Example 1. Bounds on the energy as H1–O2 minus H1–S changes: [O=CHO···H···SH]⁻ with H1 0.98 Å from O2 and 2.62 Å from S (singlet), in the valence orbitals of 6-31G

The reacting complex [O=CHO···H···SH]⁻, with H1 0.98 Å from O2 and 2.62 Å from S, in a straight line. Its nuclei are fixed at these points, in Å:
H1 −0.736 −0.229 0
O2 −1.071 −1.15 0
C −0.071 −2.016 0
O4 1.088 −1.736 0
H5 −0.472 −3.041 0
S 0.16 2.233 0
H7 −1.067 2.738 0
We keep 26 electrons in 19 localized RHF/6-31G valence orbitals, freeze 16 core electrons and leave out everything beyond the span of the intrinsic atomic orbitals (built on a minimal ANO-RCC basis). They are 13 filled and 6 empty valence. We vary H1–O2 minus H1–S, and find the orbitals anew at each point.

At each point H is the Hamiltonian in those orbitals, defined by its integrals rounded to doubles, and E₀ is its lowest singlet energy, in this finite basis and not the continuum. Energies are in millihartree, measured from −586.76406 hartree. Hartree–Fock means the solution that our iterations reach, which need not be the lowest. Bounds are proved, rounding errors included, and other numbers are only computed. The bounds are rounded outwards, and the windows between them come from the printed numbers. A solve can stop short of its optimum, usually by under 0.1 millihartree, so two solves of the same program can differ slightly.

A lower bound L comes from a semidefinite program that writes H − L as a sum of squares, plus terms that vanish at this electron number and spin. The P, Q and G conditions supply the squares O†O in which O is a sum of terms a_p a_q (P), of terms a†_p a†_q (Q), or of terms a†_p a_q and a constant (G). The T2′ condition supplies (C + u)†(C + u) + (C + v)(C + v)†, whose three-body parts cancel. Here C is a sum of cubic terms a†_p a_q a_r, and u and v are sums of single annihilators. The T1 condition supplies C†C + CC† with C a sum of terms a_p a_q a_r. For a singlet, T1 and T2′ each split by the spin of C, into a doublet and a quartet part. The quartet part of T2′ has no u or v, so it is plain T2. The dual program minimizes the energy over one- and two-electron density matrices that give the vanishing terms a zero mean and no allowed square a negative one. No real state need have these relaxed density matrices. A square's mean is a quadratic form in its coefficients, so each condition says that this form's matrix has no negative eigenvalue. To write it, we normal-order the terms with respect to Hartree–Fock, and count distinct products of spin-orbital operators as orthonormal.

In the tables of lower bounds, each row adds its own conditions to P, Q and G. T2′ there means its doublet part. Some rows restrict the index triples pqr of C, but not u and v. Occupied means filled in Hartree–Fock. Before the bound comes the lowest eigenvalue of the added matrix at the relaxed density matrices of P, Q and G (in the last row, of T1 and the T2 quartet at those of T2′), in thousandths. A negative eigenvalue is a violation, and any above −0.05 is shown as 0.

Upper bounds come from selected-CI trial states of up to about a million determinants. For each state we try two or more choices of orbitals and starting point, suggested by a rough solve with the whole T2′ doublet, and keep the most promising. The number in brackets after each upper bound is the state's second-order perturbation correction, which estimates how far the bound is from the truth, unless the search has missed a lower state. Where a second-order correction has too many terms to sum, we estimate it from a random sample of them. After the rough solve, each solve starts near the trial state's density matrices or from an earlier solution, so a relaxed value that hardly affects the lower bound can stay too close to the trial state's.

To gauge the correlation, we look at some of the strongest pair excitations, which move both electrons of a filled orbital i to an empty one a. Each couples to Hartree–Fock by K = (ia|ia) and lies Δ above it, so mixing in that one alone changes the energy by Δ/2 − √(Δ²/4 + K²). We also test some standard approximations, for the same H, against the bounds, and round them towards the bounds. The Hartree–Fock and coupled-cluster equations have several solutions, and we give the ones that our iterations reach. Our Hartree–Fock solution need not be the lowest, and the approximations' errors depend on it. We seek an unrestricted Hartree–Fock solution from ten random starts, go on with the most promising, and give it wherever it converges to more than 0.1 below the restricted one. We discard a search that doesn't converge, even if it has already gone far lower.

At −1.64 Å.
Hartree–Fock gives 0.0.
Pair excitations: πz(C–O4) → πz*(C–O4) has K = 148 and Δ = 928, which give −23.0; σ(C–H5) → σ*(C–H5) has K = 158 and Δ = 1782, which give −13.9.
Approximations: MP2 −146.2, CCSD −172.7, CCSD(T) −178.3.
The trial state has the natural occupations …, 1.97, 1.94, 0.07, 0.03, …, and gives E₀ ≤ −178.7 (−0.01).
conditions | T2′ triples | lowest eigenvalue | E₀ ≥ | window
P, Q and G alone | 0 | – | −216.0 | 37.3
T1 | – | −8.9 | −201.9 | 23.2
T2′ with a repeated index | 1045 | −11.6 | −205.7 | 27.0
T2′ in full | 6859 | −21.7 | −180.1 | 1.4
T2′, T1 and the T2 quartet | – | 0 | −180.1 | 1.4
Too high: MP2 by at least 32.5, CCSD by at least 6.0 and CCSD(T) by at least 0.4.

At −1.02 Å, where the nuclei that differ from the full geometry above are at H1 −0.725 −0.201 0; S −0.031 1.707 0; H7 −1.258 2.212 0.
Hartree–Fock gives −2.6.
Pair excitations: πz(C–O4) → πz*(C–O4) has K = 145 and Δ = 942, which give −21.8; σ(C–H5) → σ*(C–H5) has K = 158 and Δ = 1782, which give −13.9.
Approximations: MP2 −149.6, CCSD −175.4, CCSD(T) −181.2.
The trial state has the natural occupations …, 1.97, 1.95, 0.07, 0.03, …, and gives E₀ ≤ −181.7 (−0.02).
conditions | T2′ triples | lowest eigenvalue | E₀ ≥ | window
P, Q and G alone | 0 | – | −220.4 | 38.7
T1 | – | −8.8 | −206.3 | 24.6
T2′ with a repeated index | 1045 | −11.3 | −209.3 | 27.6
T2′ in full | 6859 | −21.8 | −183.1 | 1.4
T2′, T1 and the T2 quartet | – | 0 | −183.1 | 1.4
Too high: MP2 by at least 32.1, CCSD by at least 6.3 and CCSD(T) by at least 0.5.

At −0.63 Å, where the nuclei that differ from the full geometry above are at H1 −0.698 −0.126 0; S −0.11 1.49 0; H7 −1.337 1.995 0.
Hartree–Fock gives 7.1.
Pair excitations: πz(C–O4) → πz*(C–O4) has K = 142 and Δ = 962, which give −20.5; σ(S–H7) → σ*(S–H7) has K = 139 and Δ = 1380, which give −13.9.
Approximations: MP2 −141.2, CCSD −166.3, CCSD(T) −172.5.
The trial state has the natural occupations …, 1.97, 1.95, 0.07, 0.03, …, and gives E₀ ≤ −173.0 (−0.03).
conditions | T2′ triples | lowest eigenvalue | E₀ ≥ | window
P, Q and G alone | 0 | – | −213.0 | 40.0
T1 | – | −8.9 | −198.8 | 25.8
T2′ with a repeated index | 1045 | −11.2 | −201.2 | 28.2
T2′ in full | 6859 | −22.3 | −174.4 | 1.4
T2′, T1 and the T2 quartet | – | 0 | −174.4 | 1.4
Too high: MP2 by at least 31.8, CCSD by at least 6.7 and CCSD(T) by at least 0.5.

At −0.36 Å, where the nuclei that differ from the full geometry above are at H1 −0.66 −0.022 0; S −0.127 1.443 0; H7 −1.354 1.948 0.
Hartree–Fock gives 16.2.
Pair excitations: πz(C–O4) → πz*(C–O4) has K = 138 and Δ = 984, which give −19.0; σ(S–H7) → σ*(S–H7) has K = 139 and Δ = 1374, which give −13.9.
Approximations: MP2 −132.8, CCSD −157.3, CCSD(T) −164.0.
The trial state has the natural occupations …, 1.97, 1.95, 0.07, 0.03, …, and gives E₀ ≤ −164.4 (−0.03).
conditions | T2′ triples | lowest eigenvalue | E₀ ≥ | window
P, Q and G alone | 0 | – | −205.0 | 40.6
T1 | – | −9.0 | −190.7 | 26.3
T2′ with a repeated index | 1045 | −11.0 | −192.9 | 28.5
T2′ in full | 6859 | −22.4 | −165.9 | 1.5
T2′, T1 and the T2 quartet | – | −0.1 | −165.9 | 1.5
Too high: MP2 by at least 31.6, CCSD by at least 7.1 and CCSD(T) by at least 0.4.

At −0.07 Å, where the nuclei that differ from the full geometry above are at H1 −0.603 0.138 0; S −0.11 1.491 0; H7 −1.337 1.996 0.
Hartree–Fock gives 21.5.
Pair excitations: πz(C–O4) → πz*(O2–C–O4) has K = 133 and Δ = 1010, which give −17.2; σ(S–H7) → σ*(S–H7) has K = 140 and Δ = 1366, which give −14.2.
Approximations: MP2 −126.5, CCSD −151.2, CCSD(T) −158.1.
The trial state has the natural occupations …, 1.97, 1.95, 0.07, 0.04, …, and gives E₀ ≤ −158.5 (−0.03).
conditions | T2′ triples | lowest eigenvalue | E₀ ≥ | window
P, Q and G alone | 0 | – | −198.4 | 39.9
T1 | – | −9.1 | −184.4 | 25.9
T2′ with a repeated index | 1045 | −10.6 | −186.8 | 28.3
T2′ in full | 6859 | −22.0 | −160.0 | 1.5
T2′, T1 and the T2 quartet | – | −0.1 | −160.0 | 1.5
Too high: MP2 by at least 32.0, CCSD by at least 7.3 and CCSD(T) by at least 0.4.

At 0.30 Å, where the nuclei that differ from the full geometry above are at H1 −0.5 0.419 0; S −0.032 1.707 0; H7 −1.259 2.212 0.
Hartree–Fock gives 23.2.
Pair excitations: πz(C–O4) → πz*(O2–C–O4) has K = 128 and Δ = 1036, which give −15.6; σ(S–H7) → σ*(S–H7) has K = 140 and Δ = 1364, which give −14.2.
Approximations: MP2 −122.2, CCSD −147.9, CCSD(T) −154.9.
The trial state has the natural occupations …, 1.97, 1.96, 0.07, 0.04, …, and gives E₀ ≤ −155.3 (−0.02).
conditions | T2′ triples | lowest eigenvalue | E₀ ≥ | window
P, Q and G alone | 0 | – | −192.8 | 37.5
T1 | – | −9.2 | −179.6 | 24.3
T2′ with a repeated index | 1045 | −10.3 | −182.0 | 26.7
T2′ in full | 6859 | −21.4 | −156.7 | 1.4
T2′, T1 and the T2 quartet | – | −0.1 | −156.7 | 1.4
Too high: MP2 by at least 33.1, CCSD by at least 7.4 and CCSD(T) by at least 0.4.

At 0.93 Å, where the nuclei that differ from the full geometry above are at H1 −0.298 0.974 0; S 0.156 2.224 0; H7 −1.071 2.729 0.
Hartree–Fock gives 31.7.
Pair excitations: πz(C–O4) → πz*(O2–C–O4) has K = 124 and Δ = 1057, which give −14.4; σ(S–H7) → σ*(S–H7) has K = 141 and Δ = 1369, which give −14.4.
Approximations: MP2 −110.1, CCSD −137.4, CCSD(T) −144.1.
The trial state has the natural occupations …, 1.97, 1.96, 0.07, 0.04, …, and gives E₀ ≤ −144.5 (−0.01).
conditions | T2′ triples | lowest eigenvalue | E₀ ≥ | window
P, Q and G alone | 0 | – | −178.5 | 34.0
T1 | – | −9.0 | −166.1 | 21.6
T2′ with a repeated index | 1045 | −12.7 | −168.8 | 24.3
T2′ in full | 6859 | −22.0 | −145.8 | 1.3
T2′, T1 and the T2 quartet | – | −0.1 | −145.8 | 1.3
Too high: MP2 by at least 34.4, CCSD by at least 7.1 and CCSD(T) by at least 0.4.

The best bounds put the energy relative to −1.64 Å in these intervals.
point | at least | at most
−1.02 Å | −4.4 | −1.6
−0.63 Å | 4.3 | 7.1
−0.36 Å | 12.8 | 15.7
−0.07 Å | 18.7 | 21.6
0.30 Å | 22.0 | 24.8
0.93 Å | 32.9 | 35.6
They prove that −1.02 Å is the lowest of these points.

Example 2. Bounds on the energy as C1–O5 minus C1–H9 changes: [O=CHO···CH₃···H]⁻ with C1 1.46 Å from O5 and 3.25 Å from H9 (singlet), in STO-3G

The definitions and methods carry over from above, with every symbol now referring to this example.

The reacting complex [O=CHO···CH₃···H]⁻, with C1 1.46 Å from O5 and 3.25 Å from H9, in a straight line. Its nuclei are fixed at these points, in Å:
C1 −0.089 −1.259 0
H2 −0.721 −2.135 0
H3 0.529 −1.246 −0.886
H4 0.529 −1.246 0.886
O5 −0.934 −0.069 0
C6 −0.2 1.03 0
O7 0.992 1.069 0
H8 −0.859 1.912 0
H9 1.794 −3.909 0
We keep 26 electrons in 21 localized RHF/STO-3G orbitals, and freeze 8 core electrons. They are 13 filled and 8 empty valence. We vary C1–O5 minus C1–H9, and find the orbitals anew at each point.

Energies are in millihartree, measured from −224.95900 hartree.

Our Hartree–Fock solution need not be the lowest, and the approximations' errors depend on it. A leading U means that the method starts from unrestricted Hartree–Fock. Such a method mixes spins, so it may describe a lower state of another spin.

At −1.79 Å.
Hartree–Fock gives 0.0, and unrestricted −0.2 with ⟨S²⟩ = 0.07.
Pair excitations: πz(C6–O7) → πz*(C6–O7) has K = 183 and Δ = 859, which give −37.4; σ(C1–O5) → σ*(C1–O5) has K = 178 and Δ = 1876, which give −16.7.
Approximations: MP2 −205.0, CCSD −244.5, CCSD(T) −252.1, UMP2 −198.5, UCCSD −244.6, UCCSD(T) −251.9.
The trial state has the natural occupations …, 1.96, 1.92, 0.10, 0.04, …, and gives E₀ ≤ −252.8 (−0.38).
conditions | T2′ triples | lowest eigenvalue | E₀ ≥ | window
P, Q and G alone | 0 | – | −332.4 | 79.6
T1 | – | −19.4 | −300.0 | 47.2
T2 quartet | – | −10.7 | −296.8 | 44.0
T2′ with q and r occupied | 3549 | −19.9 | −309.3 | 56.5
T2′ in full | 9261 | −36.9 | −257.7 | 4.9
T2′, T1 and the T2 quartet | – | −6.8 | −256.6 | 3.8
Too high: MP2 by at least 47.8, CCSD by at least 8.3, CCSD(T) by at least 0.7, UMP2 by at least 54.3, UCCSD by at least 8.2 and UCCSD(T) by at least 0.9.

At −0.75 Å, where the nuclei that differ from the full geometry above are at C1 −0.053 −1.308 0; H2 −0.744 −2.138 0; H3 0.532 −1.231 −0.904; H4 0.532 −1.231 0.904; H9 1.262 −3.158 0.
Hartree–Fock gives −1.7.
Pair excitations: πz(C6–O7) → πz*(C6–O7) has K = 179 and Δ = 876, which give −35.2; σ(C1–O5) → σ*(C1–O5) has K = 167 and Δ = 1778, which give −15.5.
Approximations: MP2 −215.0, CCSD −252.7, CCSD(T) −262.5.
The trial state has the natural occupations …, 1.96, 1.92, 0.11, 0.05, …, and gives E₀ ≤ −263.1 (−0.58).
conditions | T2′ triples | lowest eigenvalue | E₀ ≥ | window
P, Q and G alone | 0 | – | −346.2 | 83.1
T1 | – | −17.6 | −313.2 | 50.1
T2 quartet | – | −16.1 | −310.2 | 47.1
T2′ with q and r occupied | 3549 | −28.7 | −318.5 | 55.4
T2′ in full | 9261 | −46.5 | −267.6 | 4.5
T2′, T1 and the T2 quartet | – | −5.1 | −267.2 | 4.1
Too high: MP2 by at least 48.1, CCSD by at least 10.4 and CCSD(T) by at least 0.6.

At −0.11 Å, where the nuclei that differ from the full geometry above are at C1 0.022 −1.414 0; H2 −0.765 −2.153 0; H3 0.543 −1.224 −0.927; H4 0.543 −1.224 0.927; H9 1.041 −2.849 0.
Hartree–Fock gives −20.3.
Pair excitations: πz(C6–O7) → πz*(O5–C6–O7) has K = 171 and Δ = 915, which give −30.9; σ(C1–H9) → σ*(O5–C1–H9) has K = 127 and Δ = 1041, which give −15.3.
Approximations: MP2 −252.6, CCSD −289.1, CCSD(T) −303.2.
The trial state has the natural occupations …, 1.92, 1.92, 0.11, 0.10, …, and gives E₀ ≤ −303.7 (−0.72).
conditions | T2′ triples | lowest eigenvalue | E₀ ≥ | window
P, Q and G alone | 0 | – | −384.9 | 81.2
T1 | – | −13.8 | −353.5 | 49.8
T2 quartet | – | −14.7 | −350.5 | 46.8
T2′ with q and r occupied | 3549 | −26.9 | −354.4 | 50.7
T2′ in full | 9261 | −49.2 | −307.8 | 4.1
T2′, T1 and the T2 quartet | – | 0 | −307.8 | 4.1
Too high: MP2 by at least 51.1, CCSD by at least 14.6 and CCSD(T) by at least 0.5.

At 0.35 Å, where the nuclei that differ from the full geometry above are at C1 0.126 −1.561 0; H2 −0.754 −2.187 0; H3 0.566 −1.248 −0.935; H4 0.566 −1.248 0.935; H9 0.984 −2.767 0.
Hartree–Fock gives −73.5, and unrestricted −73.8 with ⟨S²⟩ = 0.09.
Pair excitations: πz(C6–O7) → πz*(O5–C6–O7) has K = 160 and Δ = 963, which give −25.9; σ(C1–H9) → σ*(C1–H9) has K = 164 and Δ = 1064, which give −24.7.
Approximations: MP2 −302.9, CCSD −341.3, CCSD(T) −355.1, UMP2 −295.8, UCCSD −341.3, UCCSD(T) −354.4.
The trial state has the natural occupations …, 1.93, 1.91, 0.12, 0.08, …, and gives E₀ ≤ −355.6 (−0.70).
conditions | T2′ triples | lowest eigenvalue | E₀ ≥ | window
P, Q and G alone | 0 | – | −431.2 | 75.6
T1 | – | −12.7 | −401.0 | 45.4
T2 quartet | – | −12.9 | −398.0 | 42.4
T2′ with q and r occupied | 3549 | −20.1 | −401.1 | 45.5
T2′ in full | 9261 | −39.9 | −359.3 | 3.7
T2′, T1 and the T2 quartet | – | −0.4 | −359.3 | 3.7
Too high: MP2 by at least 52.7, CCSD by at least 14.3, CCSD(T) by at least 0.5, UMP2 by at least 59.8, UCCSD by at least 14.3 and UCCSD(T) by at least 1.2.

At 0.81 Å, where the nuclei that differ from the full geometry above are at C1 0.288 −1.788 0; H2 −0.669 −2.289 0; H3 0.639 −1.359 −0.927; H4 0.639 −1.359 0.927; H9 1.041 −2.848 0.
Hartree–Fock gives −138.7, and unrestricted −141.0 with ⟨S²⟩ = 0.28.
Pair excitations: σ(C1–H9) → σ*(C1–H9) has K = 172 and Δ = 1278, which give −22.7; πz(C6–O7) → πz*(O5–C6–O7) has K = 152 and Δ = 1006, which give −22.5.
Approximations: MP2 −354.2, CCSD −393.4, CCSD(T) −405.8, UMP2 −334.7, UCCSD −393.7, UCCSD(T) −403.6.
The trial state has the natural occupations …, 1.95, 1.91, 0.13, 0.05, …, and gives E₀ ≤ −406.5 (−0.36).
conditions | T2′ triples | lowest eigenvalue | E₀ ≥ | window
P, Q and G alone | 0 | – | −474.0 | 67.5
T1 | – | −12.1 | −444.9 | 38.4
T2 quartet | – | −11.2 | −442.3 | 35.8
T2′ with q and r occupied | 3549 | −15.7 | −446.1 | 39.6
T2′ in full | 9261 | −31.1 | −409.5 | 3.0
T2′, T1 and the T2 quartet | – | −0.4 | −409.5 | 3.0
Too high: MP2 by at least 52.3, CCSD by at least 13.1, CCSD(T) by at least 0.7, UMP2 by at least 71.8, UCCSD by at least 12.8 and UCCSD(T) by at least 2.9.

At 1.45 Å, where the nuclei that differ from the full geometry above are at C1 0.584 −2.205 0; H2 −0.427 −2.585 0; H3 0.85 −1.677 −0.904; H4 0.85 −1.677 0.904; H9 1.262 −3.159 0.
Hartree–Fock gives −191.8, and unrestricted −195.6 with ⟨S²⟩ = 0.34.
Pair excitations: πz(C6–O7) → πz*(O5–C6–O7) has K = 149 and Δ = 1021, which give −21.3; πz(O5–C6) → πz*(O5–C6–O7) has K = 139 and Δ = 953, which give −19.9.
Approximations: MP2 −397.6, CCSD −435.9, CCSD(T) −447.6, UMP2 −374.3, UCCSD −436.4, UCCSD(T) −445.1.
The trial state has the natural occupations …, 1.97, 1.90, 0.13, 0.04, …, and gives E₀ ≤ −448.5 (−0.14).
conditions | T2′ triples | lowest eigenvalue | E₀ ≥ | window
P, Q and G alone | 0 | – | −508.7 | 60.2
T1 | – | −11.0 | −480.7 | 32.2
T2 quartet | – | −10.4 | −478.3 | 29.8
T2′ with q and r occupied | 3549 | −13.9 | −483.6 | 35.1
T2′ in full | 9261 | −24.2 | −450.7 | 2.2
T2′, T1 and the T2 quartet | – | 0 | −450.7 | 2.2
Too high: MP2 by at least 50.9, CCSD by at least 12.6, CCSD(T) by at least 0.9, UMP2 by at least 74.2, UCCSD by at least 12.1 and UCCSD(T) by at least 3.4.

At 2.49 Å, where the nuclei that differ from the full geometry above are at C1 1.152 −3.003 0; H2 0.117 −3.313 0; H3 1.368 −2.425 −0.886; H4 1.368 −2.425 0.886.
Hartree–Fock gives −205.0, and unrestricted −209.0 with ⟨S²⟩ = 0.35.
Pair excitations: πz(C6–O7) → πz*(O5–C6–O7) has K = 149 and Δ = 1022, which give −21.3; πz(O5–C6) → πz*(O5–C6–O7) has K = 139 and Δ = 951, which give −19.9.
Approximations: MP2 −408.1, CCSD −445.6, CCSD(T) −457.1, UMP2 −384.6, UCCSD −446.0, UCCSD(T) −454.6.
The trial state has the natural occupations …, 1.97, 1.90, 0.13, 0.04, …, and gives E₀ ≤ −458.1 (−0.08).
conditions | T2′ triples | lowest eigenvalue | E₀ ≥ | window
P, Q and G alone | 0 | – | −516.2 | 58.1
T1 | – | −10.3 | −488.8 | 30.7
T2 quartet | – | −10.0 | −486.4 | 28.3
T2′ with q and r occupied | 3549 | −13.2 | −492.8 | 34.7
T2′ in full | 9261 | −22.5 | −460.2 | 2.1
T2′, T1 and the T2 quartet | – | 0 | −460.2 | 2.1
Too high: MP2 by at least 50.0, CCSD by at least 12.5, CCSD(T) by at least 1.0, UMP2 by at least 73.5, UCCSD by at least 12.1 and UCCSD(T) by at least 3.5.

The best bounds put the energy relative to −1.79 Å in these intervals.
point | at least | at most
−0.75 Å | −14.4 | −6.5
−0.11 Å | −55.0 | −47.1
0.35 Å | −106.5 | −99.0
0.81 Å | −156.7 | −149.9
1.45 Å | −197.9 | −191.9
2.49 Å | −207.4 | −201.5
They prove that 2.49 Å is the lowest of these points.